Raising a lower bound with batches of operators: the out-of-plane π electrons of the molecule C=NOC#CN with its C4–C5 bond stretched to 2.10 Å

The molecule C₃H₄N₂O (SMILES C=NOC#CN, with its heavy atoms numbered from the left), with its C4–C5 bond stretched from 1.21 to 2.10 Å. Bond lengths in Å: C1–N2 1.26. We keep 6 electrons in 5 atom-centred combinations of RHF/6-31G* orbitals, and freeze the other 38. They are 1 = p(C1), 2 = p(N2), 3 = p(O), 4 = p(C4), 5 = p(C5).

Let a_p and b_p remove an up and a down electron from orbital p, and E_pq = a_p†a_q + b_p†b_q. Then H = Σ h_pq E_pq + ½ Σ (pq|rs) (E_pq E_rs − δ_qr E_ps) is defined by these rounded integrals, with h_pq = h_qp and (pq|rs) = (qp|rs) = (rs|pq). Any others are set to zero. That can drop small repulsion integrals, apart from their mean field, which we add to h. With that and the rounding, this H is only a model of the active space. Energies are in millihartree.
h11 = −1446, h22 = −1928, h33 = −2329, h44 = −1614, h55 = −1137, h12 = −158, h13 = 2, h14 = 11, h15 = −1, h23 = −95, h24 = −4, h25 = 3, h34 = −136, h35 = 3, h45 = −26
(11|11) = 613, (11|22) = 363, (11|33) = 223, (11|44) = 148, (11|55) = 100, (22|22) = 746, (22|33) = 340, (22|44) = 214, (22|55) = 130, (33|33) = 813, (33|44) = 341, (33|55) = 157, (44|44) = 582, (44|55) = 245, (55|55) = 559
(12|12) = 7, (23|23) = 3, (34|34) = 4, (45|45) = 4
(11|12) = −6, (11|13) = 3, (11|15) = −2, (11|23) = −2, (22|12) = −13, (22|14) = −2, (22|23) = −5, (22|34) = 2, (22|45) = −3, (33|12) = −2, (33|14) = −3, (33|23) = −7, (33|25) = −2, (33|34) = −4, (33|35) = 8, (33|45) = −9, (44|13) = −2, (44|34) = 3, (44|45) = −17, (55|15) = −2, (55|34) = −6, (55|35) = 7, (55|45) = −12

E₀ is the lowest energy of this finite-basis H for 6 electrons with total spin 0. ⟨H⟩ is linear in the moments γ_pq = ⟨E_pq⟩ and Γ(pq|rs) = ⟨E_pq E_rs⟩ − δ_qr γ_ps, the spin-free one- and two-electron reduced density matrices (RDMs). As H is real, we can take the state to be real, with γ_pq = γ_qp and Γ(pq|rs) = Γ(rs|pq) = Γ(qp|sr). Minimizing ⟨H⟩ over all values of the moments that meet a chosen set of necessary conditions is a semidefinite program, and gives a lower bound (the variational 2-RDM method, or bootstrap).

Our operators are the excitations E_pq, the triplet excitations M_pq = √6 b_p†a_q, the singlet pairs S_pq = b_q a_p + b_p a_q, the triplet pairs T_pq = √6 a_q a_p, the hole pairs S† and T†, and c_p = √2 a_p and c†. The square roots only clear fractions. Averaging a state over all directions of its spin leaves γ and Γ unchanged, so we always do so, for trial states too. Then γ and Γ determine the averages of our operators' products.

The N-representability conditions that we impose are:
- Sum rules, two for the number of electrons and one for the total spin: Σ γ_pp = 6, Σ_r Γ(pq|rr) = 5γ_pq and Σ_r Γ(pr|rq) = −γ_pq.
- Box bounds: 0 ≤ γ_pp ≤ 2, 0 ≤ Γ(pp|qq) ≤ 4, and any other γ is within ±1 and Γ within ±2.
- ⟨A†A⟩ ≥ 0 for each single operator A above.
- The square O†O has ⟨O†O⟩ ≥ 0 for every real combination O of the operators in a chosen basis, so that their moment matrix ⟨A†B⟩ is positive semidefinite. It has a block for each type of operator, and the constant 1 counts as type E. Complete blocks give the P (S, T), Q (S†, T†) and G (E, M) conditions.

This H is small enough to diagonalize, so we do that first. To make a trial state, we take the main kets of the exact lowest state, and optimize and round their amplitudes. This trial state, which we don't normalize, gives an upper bound. In its kets, pq creates the singlet pair a_p†b_q† + a_q†b_p†, and pp creates a_p†b_p†.
ψ = 50|12 33 45⟩ + 37|22 33 45⟩ + 28|11 33 45⟩ + 22|12 33 55⟩ + 18|22 33 55⟩ − 17|12 35 44⟩ + 15|12 33 44⟩ − 13|22 35 44⟩ − 12|13 22 45⟩ + 11|11 33 55⟩ + 11|22 33 44⟩ + 9|11 33 44⟩ − 9|11 35 44⟩ + 9|12 34 55⟩ + 7|11 23 45⟩ + 7|22 34 55⟩ + 4|11 34 55⟩ − 4|13 22 44⟩ − 4|13 22 55⟩ + 3|15 22 33⟩ + 3|15 22 44⟩ + 2|11 23 44⟩ + 2|11 23 55⟩ − 2|11 25 33⟩ + 2|12 44 55⟩ + 2|15 33 44⟩ + 2|25 33 44⟩ − |11 25 44⟩ − |14 33 55⟩
Its energy is U ≈ −6988.402, and its correlation energy, counted from the determinant of its most occupied natural orbitals, is 102. The orbitals hold 0.93, 1.12, 1.84, 1.05 and 1.06 electrons. By the gap we mean U minus the lower bound, and by a gain or loss a rise or fall of the lower bound. We also solve with complete blocks beforehand, and use that bound and E₀ to judge our progress and decide when to stop.

We start from the 21 operators that come nearest to annihilating ψ, and add 26 by a quick search that, after each solve, takes the candidate with the highest estimated gain per operator. That gives this basis:
Block E: E11, E14, E22, E31, E32, E34, E44, E45, E55
Block M: M31, M32, M34, M35
Block S: all but S13, S14, S24, S25, S33 and S34
Block S†: all but S13†, S14†, S15†, S24† and S25†
Block T: T12, T45
Block T†: T12†, T23†, T34†, T35†, T45†
Block c: all but c5
Block c†: all but c5†
The bound is then −7069.6.

For a large molecule, one solve for each operator is too slow, so here we add batches of up to 6. A candidate is an operator or small group that would give its block a negative eigenvalue at the minimizer, and its square is that of the lowest eigenvector. In each round we shortlist up to 80 candidates, by cheap estimates that use ψ. Choices are made before rounding, and ties or very near ties are broken arbitrarily. Gains, losses and computed bounds follow from the rounded gaps, so a very small gain or loss shows as zero. Moments, matrix entries, weights and other diagnostics are each rounded from unrounded values, so they can disagree in the last digits, or show as zero when small. Numbers are computed in floating point unless they are called proved. Proved bounds are rounded outwards, and the windows between them come from the printed numbers, as do percentages. By the minimizer we mean the optimal moments, taken near their analytic centre if they aren't unique.

If a square averages to −v at the minimizer, forcing it up to zero should raise the bound by about kv²/2, where k is its stiffness. A new operator often gains more than that, since it allows other squares too. One extra solve gives the stiffness of every square: 1/k = gᵀ(∇²Φ)⁻¹g, where g is the gradient of that average with respect to the independent moments, and Φ = −μ Σ log det is the interior-point solver's barrier, summed over the blocks and scalar inequalities, at the central path's point with μ = gap/200.

Candidates can overlap, if they push the minimizer the same way. With C_ij = g_iᵀ(∇²Φ)⁻¹g_j, the overlap of two is C_ij/√(C_ii C_jj), and a batch's joint estimate is the maximum of w·v − wᵀCw/2 over weights w ≥ 0. We fill batches in several ways: by violation per operator, by estimate per operator, by whatever adds most to the joint estimate per operator, and by estimate within each of the two most promising blocks, if that gives a full batch that is new. To offset the factors √6, we divide the violations in blocks M, T and T† by 3 before comparing them. We then solve again for each batch and keep the best. The gains of single candidates and pairs are shown only for comparison, and the pairs are mostly those with the lowest and highest overlaps.

The dual solution is a certificate: it writes ⟨H⟩ as the bound plus nonnegative terms, such as weighted squares. A term's slack is its value in ψ, so the slacks add up to the gap and show where the bound, or ψ, falls short. In a tight certificate, an operator's square can therefore have a large weight only if the operator nearly annihilates ψ. A certificate's split into squares isn't unique, so squares that we quote in different places can come from different splits.

Round 1. The gap is 81.2.
Terms with most slack, taking at most one from each block: the square of c3† + 0.8 c4† − 0.5 c1† − 0.4 c2† with weight 69 has 18; the square of E44 − 0.55 E11 − 0.35 E22 − 0.21 E45 + … with weight 90 has 16; the square of c2 − 0.84 c1 + 0.7 c4 − 0.59 c3 with weight 15 has 12.
The off-diagonal moments that lower the minimizer's energy most, relative to ψ, are γ34 = 0.59 (0.32 in ψ; coefficient −272 in ⟨H⟩, counting every term with this moment), γ23 = 0.40 (0.20 in ψ; coefficient −190 in ⟨H⟩) and Γ(34|55) = 0.76 (0.38 in ψ; coefficient −12 in ⟨H⟩).
The candidates in any of the batches:
add | lowest eigenvector of the enlarged matrix | eigenvalue −v | eigenvector's square in ψ | k | kv²/2 | gain
1 | 0.4 E11 + 0.4 E31 + 0.3 E55 − 0.6 + … | −0.15 | 0.19 | 320 | 3.6 | 17.5
E15 | 0.7 E15 − 0.4 E22 − 0.3 E44 + 0.3 E55 + … | −1.0 | 0.53 | 0.88 | 0.4 | 1.6
E33 | 0.6 E33 − 0.4 E55 − 0.4 E31 − 0.4 E11 + … | −0.77 | 0.32 | 22 | 6.5 | 17.5
E35 | 0.7 E35 − 0.6 E31 + 0.3 E45 − 0.2 E32 + … | −0.76 | 0.11 | 0.59 | 0.2 | 4.8
E43 | 0.7 E44 − 0.5 E43 − 0.4 E34 − 0.2 E32 + … | −0.42 | 0.14 | 2.9 | 0.3 | 23.0
E51 | 0.7 E51 − 0.5 E44 + 0.3 E34 − 0.3 E22 + … | −1.0 | 0.55 | 0.46 | 0.2 | 0.4
M14 | 0.7 M31 + 0.5 M34 − 0.4 M35 − 0.3 M14 + … | −0.084 | 0.25 | 0.78 | <0.1 | 0.2
S13 | 0.6 S13 + 0.5 S11 − 0.4 S35 − 0.2 S12 + … | −1.1 | 0.31 | 0.46 | 0.3 | 1.2
S34 | 0.7 S44 − 0.6 S34 − 0.2 S23 − 0.2 S45 + … | −0.59 | 0.17 | 4.8 | 0.8 | 14.6
S13† | 0.6 S13† − 0.6 S33† + 0.4 S11† − 0.2 S35† + … | −1.1 | 0.10 | 1.6 | 1.0 | 1.2
S15† | 0.7 S15† + 0.5 S55† + 0.4 S11† − 0.2 S22† + … | −2.0 | 0.32 | 0.90 | 1.8 | 3.5
S25† | 0.7 S25† + 0.5 S35† − 0.3 S23† + 0.3 S22† + … | −0.78 | 0.13 | 0.21 | 0.1 | 0.0
T35 | 0.9 T45 − 0.5 T35 | −0.40 | 0.10 | 120 | 10 | 8.9
Some pairs of them:
one | other | overlap | gain from both
1 | E33 | 0.87 | 17.5
E15 | S15† | 0.71 | 3.5
E43 | S13† | −0.05 | 23.9
M14 | S34 | −0.90 | 14.8
The batches:
filled by | candidates | sum of estimates | joint estimate | gain
most violated | S15†; S13†; S13; E15; E51; S25† | 3.8 | 2.9 | 7.6
highest estimates | T35; E33; 1; S15†; S13†; S34 | 23.7 | 17 | 35.8
best joint estimate | T35; E33; S15†; S34; M14; E35 | 19.3 | 21 | 37.6
block E only | E33; 1; E15; E43; E51; E35 | 11.2 | 7.2 | 42.9
We keep the constant, E15, E33, E35, E43 and E51. The new certificate has E33 in the square of E33 + 0.47 E22 − 0.32 E34 − 2.67 + …, with weight 135, and its cross terms with E33 supply −87 of the coefficient −272 of γ34 in ⟨H⟩.

Round 2. The gap is 38.3.
Terms with most slack: the square of E44 + 0.98 E33 − 0.45 E34 − 2.34 + … with weight 54 has 11; the square of c2† + 0.78 c3† + 0.66 c1† − 0.05 c4† with weight 26 has 5.
Off the diagonal, the energy is lowered most by γ34 = 0.43 (0.32 in ψ; coefficient −272 in ⟨H⟩), γ23 = 0.34 (0.20 in ψ; coefficient −190 in ⟨H⟩), Γ(23|33) = 0.33 (0.19 in ψ; coefficient −14 in ⟨H⟩) and Γ(34|55) = 0.51 (0.38 in ψ; coefficient −12 in ⟨H⟩).
The candidates in any of the batches:
add | eigenvector | −v | in ψ | k | kv²/2 | gain
E12, E42 | 0.6 E42 − 0.5 E12 + 0.3 E33 + 0.2 E44 + … | −0.92 | 0.37 | 0.23 | 0.1 | 1.1
E21 | 0.5 E21 + 0.4 E34 − 0.4 E22 − 0.3 E33 + … | −0.58 | 0.13 | 0.23 | <0.1 | 0.2
E21, E24, E25 | 0.6 E24 − 0.5 E21 − 0.4 E25 + 0.2 E22 + … | −1.3 | 0.26 | 0.31 | 0.3 | 7.1
E41 | 0.7 E41 + 0.5 E51 + 0.4 E34 + 0.2 E31 + … | −0.73 | 0.12 | 1.4 | 0.4 | 1.0
M22, M41 | 0.6 M41 − 0.5 M34 + 0.4 M22 + 0.3 M31 + … | −1.0 | 0.69 | 0.094 | <0.1 | 0.9
M41, M44 | 0.8 M34 − 0.6 M41 + 0.3 M44 − 0.04 M35 + … | −0.93 | 0.48 | 0.87 | 0.4 | 0.4
S13 | 0.6 S13 + 0.6 S44 − 0.2 S23 − 0.2 S12 + … | −0.62 | 0.26 | 0.51 | 0.1 | 0.4
S24 | 0.6 S24 − 0.5 S12 + 0.5 S22 + 0.3 S44 + … | −0.79 | 0.30 | 0.12 | <0.1 | 0.0
S13† | 0.7 S13† + 0.7 S44† − 0.2 S35† + 0.1 S45† + … | −0.78 | 0.062 | 0.85 | 0.3 | 1.0
S15† | 0.6 S15† − 0.5 S12† − 0.4 S22† − 0.4 S11† + … | −0.61 | 0.15 | 2.1 | 0.4 | 0.7
S24† | 0.7 S24† − 0.5 S12† − 0.4 S22† + 0.2 S34† + … | −0.79 | 0.16 | 0.11 | <0.1 | 0.1
c5 | 0.6 c2 − 0.5 c1 + 0.4 c4 − 0.3 c5 + … | −0.081 | 0.18 | 130 | 0.4 | 0.7
Some pairs of them:
one | other | overlap | gain from both
M41, M44 | S13 | 0.38 | 0.5
M41, M44 | S13† | 0.53 | 1.0
S24 | S24† | −0.82 | 5.9
S15† | S24† | 0.00 | 1.1
The batches:
filled by | candidates | sum of estimates | joint estimate | gain
most violated | S24†; S24; S13†; E41; S13; S15† | 1.2 | 1.3 | 13.8
highest estimates | c5; S15†; E41; S13†; M41, M44 | 1.9 | 1.7 | 3.5
best joint estimate | c5; S15†; E41; M22, M41; E21 | 1.2 | 2.1 | 6.6
block E only | E41; E21, E24, E25; E12, E42 | 0.8 | 0.7 | 21.7
We keep E12, E21, E24, E25, E41 and E42. The operator E12 − 1.1 E11 takes an electron from the antibonding combination of p(N2) and p(C1), φ2 − 1.1φ1 (where φ_p is orbital p), which holds only 0.13 electrons. So its square averages to only 0.34 in ψ, against 1.7 for E12 alone. The new certificate has E12 in the square of E11 − 0.98 E22 + 0.8 E21 − 0.57 E12 + 0.65 + …, with weight 42, and its cross terms with E12 supply −79 of the coefficient −316 of γ12 in ⟨H⟩.

Round 3. The gap is 16.55.
Terms with most slack: the square of E11 − 0.93 E44 + 0.84 E22 − 1.48 + … with weight 45 has 6.1.
Off the diagonal, the energy is lowered most by γ34 = 0.38 (0.32 in ψ; coefficient −272 in ⟨H⟩), γ23 = 0.27 (0.20 in ψ; coefficient −190 in ⟨H⟩) and Γ(22|45) = 1.03 (0.70 in ψ; coefficient −6 in ⟨H⟩).
The candidates in any of the batches:
add | eigenvector | −v | in ψ | k | kv²/2 | gain
E52 | 0.7 E31 + 0.7 E52 − 0.2 E51 − 0.2 E32 + … | −0.58 | 0.13 | 2.2 | 0.37 | 1.45
E54 | 0.5 E54 − 0.4 E22 + 0.4 E11 − 0.3 E12 + … | −0.59 | 0.20 | 1.4 | 0.24 | 4.88
M42, M51 | 0.7 M51 + 0.6 M42 − 0.2 M32 + 0.2 M31 + … | −0.67 | 0.55 | 1.4 | 0.31 | 0.36
S13 | 0.5 S15 − 0.4 S13 + 0.4 S23 + 0.4 S44 + … | −0.14 | 0.25 | 16 | 0.16 | 0.61
S14, S25 | 0.6 S25 − 0.6 S14 − 0.3 S15 + 0.3 S55 + … | −0.73 | 0.15 | 6.2 | 1.7 | 2.86
S24 | 0.6 S22 − 0.5 S11 − 0.4 S55 + 0.3 S24 + … | −0.069 | 0.15 | 0.25 | <0.01 | 1.24
S25 | 0.6 S25 − 0.6 S15 − 0.5 S44 + 0.2 S45 + … | −0.33 | 0.15 | 14 | 0.76 | 0.86
S33 | 0.5 S44 + 0.5 S23 + 0.5 S15 − 0.1 S33 + … | −0.030 | 0.26 | 1.1 | <0.01 | 0.29
S34 | 0.7 S44 + 0.4 S15 − 0.4 S34 − 0.2 S45 + … | −0.15 | 0.12 | 0.34 | <0.01 | 0.85
S13† | 0.7 S13† + 0.5 S55† − 0.4 S44† − 0.3 S22† + … | −0.16 | 0.009 | 40 | 0.51 | 1.66
S14† | 0.6 S55† − 0.6 S14† − 0.3 S44† + 0.2 S34† + … | −0.35 | 0.11 | 4.9 | 0.30 | 1.97
S15† | 0.8 S23† + 0.5 S15† + 0.2 S11† − 0.1 S34† + … | −0.38 | 0.11 | 1.2 | 0.09 | 0.99
T13† | 0.7 T12† + 0.5 T13† − 0.4 T35† + 0.3 T34† + … | −0.087 | 0.010 | 370 | 1.4 | 1.96
T14† | 0.7 T12† − 0.6 T35† − 0.3 T14† + 0.3 T34† + … | −0.092 | 0.051 | 300 | 1.3 | 1.81
T15† | 0.6 T23† − 0.4 T15† + 0.4 T35† − 0.4 T45† + … | −0.36 | 0.31 | 2.4 | 0.16 | 1.10
Some pairs of them:
one | other | overlap | gain from both
S24 | S25 | 0.01 | 3.00
S34 | S15† | 0.88 | 1.69
S34 | T15† | −0.80 | 2.32
S13† | S14† | 0.76 | 2.83
The batches:
filled by | candidates | sum of estimates | joint estimate | gain
most violated | E54; E52; S15†; S14, S25; S14† | 2.70 | 2.5 | 7.21
highest estimates | T13†; T14†; S14, S25; S13†; E52 | 5.28 | 3.3 | 5.56
best joint estimate | T13†; S25; E54; T15†; M42, M51 | 2.87 | 3.9 | 7.78
block S only | S14, S25; S13; S34; S24; S33 | 1.86 | 1.8 | 8.41
We keep S13, S14, S24, S25, S33 and S34.

Round 4. The gap is 8.14.
Terms with most slack: the square of E11 + 0.95 E22 + 0.67 E32 − 1.98 + … with weight 33 has 1.8; the square of S55 + 0.93 S11 − 0.53 S22 − 0.39 S45 + … with weight 23 has 1.0; the square of S33† − 0.29 S22† + 0.24 S34† − 0.1 S12† + … with weight 113 has 0.37.
The candidates in any of the batches:
add | eigenvector | −v | in ψ | k | kv²/2 | gain
E52 | 0.5 E52 − 0.5 E32 − 0.4 E31 − 0.3 E51 + … | −0.060 | 0.036 | 27 | 0.05 | 0.24
E53 | 0.6 E34 − 0.5 E55 + 0.3 E11 − 0.1 E53 + … | −0.0072 | 0.019 | 1100 | 0.03 | 0.14
E54 | 0.5 E31 + 0.4 E32 − 0.4 E54 + 0.3 E55 + … | −0.19 | 0.059 | 6.0 | 0.11 | 0.74
M14, M24 | 0.7 M35 + 0.5 M24 + 0.4 M14 − 0.1 M34 + … | −0.50 | 0.094 | 0.47 | 0.06 | 0.04
S13† | 0.7 S13† − 0.5 S22† + 0.4 S23† + 0.3 S33† + … | −0.052 | 0.010 | 290 | 0.39 | 0.46
S14† | 0.8 S34† − 0.4 S14† − 0.3 S33† + 0.3 S23† + … | −0.038 | 0.026 | 180 | 0.13 | 0.59
S15† | 0.6 S34† + 0.5 S44† − 0.4 S15† − 0.2 S23† + … | −0.11 | 0.059 | 4.8 | 0.03 | 0.17
S24† | 0.5 S34† − 0.4 S33† + 0.4 S24† + 0.3 S55† + … | −0.055 | 0.0089 | 210 | 0.32 | 0.95
S25† | 0.7 S34† − 0.5 S25† + 0.3 S44† + 0.3 S23† + … | −0.16 | 0.067 | 4.6 | 0.06 | 0.27
T13† | 0.7 T12† + 0.5 T34† + 0.5 T13† − 0.1 T45† + … | −0.052 | 0.0058 | 500 | 0.68 | 1.11
T14† | 0.7 T12† + 0.6 T34† − 0.3 T45† − 0.2 T14† + … | −0.038 | 0.013 | 570 | 0.41 | 0.90
T24† | 0.7 T12† + 0.5 T34† + 0.5 T23† + 0.3 T24† + … | −0.028 | 0.0041 | 650 | 0.25 | 0.28
Some pairs of them:
one | other | overlap | gain from both
E53 | S15† | −0.51 | 0.31
E53 | T24† | 0.04 | 0.52
E54 | M14, M24 | 0.98 | 0.89
E54 | S15† | 0.96 | 1.00
The batches:
filled by | candidates | sum of estimates | joint estimate | gain
most violated | E54; S25†; S15†; M14, M24; E52 | 0.31 | 0.14 | 1.66
highest estimates | T13†; T14†; S13†; S24†; T24†; S14† | 2.18 | 1.3 | 3.01
best joint estimate | T13†; S14†; S24†; E54; E53; S13† | 1.66 | 1.4 | 3.42
We keep E53, E54, S13†, S14†, S24† and T13†.

Round 5. The gap is 4.72.
Slack in each block or other part of the certificate, leaving out any that rounds to zero: E 2.25, S 1.05, S† 0.90, T† 0.52.
The candidates in any of the batches:
add | eigenvector | −v | in ψ | k | kv²/2 | gain
E13 | 0.5 E11 − 0.4 E35 − 0.4 E44 + 0.2 E13 + … | −0.0093 | 0.013 | 1900 | 0.08 | 0.51
E23 | 0.6 E22 + 0.5 E11 − 0.4 E55 − 0.2 E23 + … | −0.012 | 0.0068 | 3100 | 0.22 | 0.80
E52 | 0.5 E32 − 0.5 E52 + 0.4 E31 + 0.3 E51 + … | −0.038 | 0.035 | 21 | 0.02 | 0.14
M11, M21, M45 | 0.7 M21 − 0.4 M35 − 0.4 M45 + 0.4 M11 + … | −0.086 | 0.045 | 33 | 0.12 | 0.17
S15† | 0.5 S35† − 0.4 S44† + 0.4 S33† − 0.2 S15† + … | −0.016 | 0.0095 | 370 | 0.05 | 0.14
S25† | 0.5 S25† + 0.4 S13† + 0.4 S34† − 0.4 S23† + … | −0.035 | 0.043 | 130 | 0.08 | 0.21
T14† | 0.7 T12† − 0.4 T13† − 0.4 T45† − 0.2 T14† + … | −0.0078 | 0.0050 | 1500 | 0.05 | 0.17
T15† | 0.6 T45† − 0.4 T34† − 0.4 T35† + 0.2 T15† + … | −0.016 | 0.019 | 400 | 0.05 | 0.16
T25† | 0.7 T35† − 0.5 T45† + 0.3 T23† + 0.2 T25† + … | −0.027 | 0.017 | 610 | 0.22 | 0.25
Some pairs of them:
one | other | overlap | gain from both
E13 | E23 | 0.52 | 1.02
E52 | S15† | 0.58 | 0.27
E52 | T14† | 0.16 | 0.28
E52 | T15† | −0.51 | 0.28
The batches:
filled by | candidates | sum of estimates | joint estimate | gain
most violated | E52; S25†; S15†; E23; E13; T25† | 0.67 | 0.35 | 1.41
highest estimates | T25†; E23; E13; S25†; T15†; S15† | 0.70 | 0.37 | 1.47
best joint estimate | T25†; T14†; E23; M11, M21, M45 | 0.61 | 0.49 | 1.44
We keep E13, E23, S15†, S25†, T15† and T25†. The operator E13 + 1.1 E23 puts an electron into the bonding combination of p(C1) and p(N2), φ1 + 1.1φ2, which already holds 1.91 electrons. So its square averages to only 0.19 in ψ, against 1.0 for E13 alone. The new certificate has E13 in the square of E22 − 0.99 E11 − 0.76 E21 − 0.18 E23 − 0.14 E13 + …, with weight 60.

With 30 operators added, the bound is −6991.65 and the gap is 3.25. We stop here, because little is left to gain in this way.

To judge what completing one block would gain, we can add up kv²/2 over the negative eigenvectors that it would have at the last minimizer:
block | lowest eigenvalue | Σ kv²/2 | gain
E | −0.010 | 0.04 | 0.10
M | −0.21 | 0.17 | 0.64
T | −0.00093 | <0.01 | 0.00
T† | −0.012 | 0.08 | 0.12
Completing every block, which gives all of P, Q and G, would leave a gap of 2.545. Adding the T1 and T2 conditions as well, ⟨O†O + OO†⟩ ≥ 0 for every cubic O, would leave 1.736.

Call an orbital full if it holds over 1.5 electrons in ψ, empty if under 0.5, and otherwise half-full. This is what the bound loses when a whole class of operators is taken out of the basis, leaving aside the constant and any linear operators:
block | takes electrons from | puts them into | operators | loss
E | half-full | half-full | 15 | 91.2
E | full | half-full | 4 | 2.65
E | half-full | full | 4 | 2.87
E | full | full | 1 | 0.00
M | half-full | full | 4 | 0.00
S | half-full, half-full | – | 10 | 3.49
S | full, half-full | – | 4 | 1.52
S | full, full | – | 1 | 0.57
S† | – | half-full, half-full | 10 | 5.30
S† | – | full, half-full | 4 | 1.13
S† | – | full, full | 1 | 1.75
T | half-full, half-full | – | 2 | 0.00
T† | – | half-full, half-full | 4 | 3.04
T† | – | full, half-full | 4 | 1.57

The sum-of-squares certificate for the conditions that we chose, rounded to rational numbers and verified in exact arithmetic, proves E₀ ≥ −6991.66. These are some of its main squares:
weight | operator | slack
304 | E11 + 0.47 E22 + 0.38 E33 − 2.42 + … | 0.38
220 | E22 − 0.41 E21 + 0.41 E33 − 2 + … | 0.20
153 | E44 + 0.31 E33 − 0.23 E43 − 1.67 + … | 0.22
69 | E35 + 0.33 E45 + 0.28 E33 − 0.39 + … | 0.27
42 | S22† + 0.86 S23† + 0.5 S12† + 0.23 S24† + … | 0.08
21 | S12 − 0.85 S11 − 0.71 S22 + 0.29 S23 + … | 0.07
The sum E11 + E22 counts the electrons in p(C1) and p(N2) together, and that number fluctuates much less than its parts: its variance is 0.045 in ψ, against 0.29 for E11 alone.
The operator E22 − 1.1 E21 takes an electron from the antibonding combination of p(N2) and p(C1), φ2 − 1.1φ1, which holds only 0.13 electrons. So its square averages to only 0.35 in ψ, against 1.6 for E22 alone.
The operator E35 + 0.4 E45 puts an electron into the combination of orbitals φ3 + 0.4φ4, which already holds 1.96 electrons. So its square averages to only 0.041 in ψ, against 0.22 for E35 alone.

With the trial state, we have proved −6991.66 ≤ E₀ ≤ −6988.40, a window of 3.26, or 3.2% of ψ's correlation energy. Our earlier diagonalization gave E₀ ≈ −6990.14, so the lower bound is off by 1.52 and the upper by 1.74.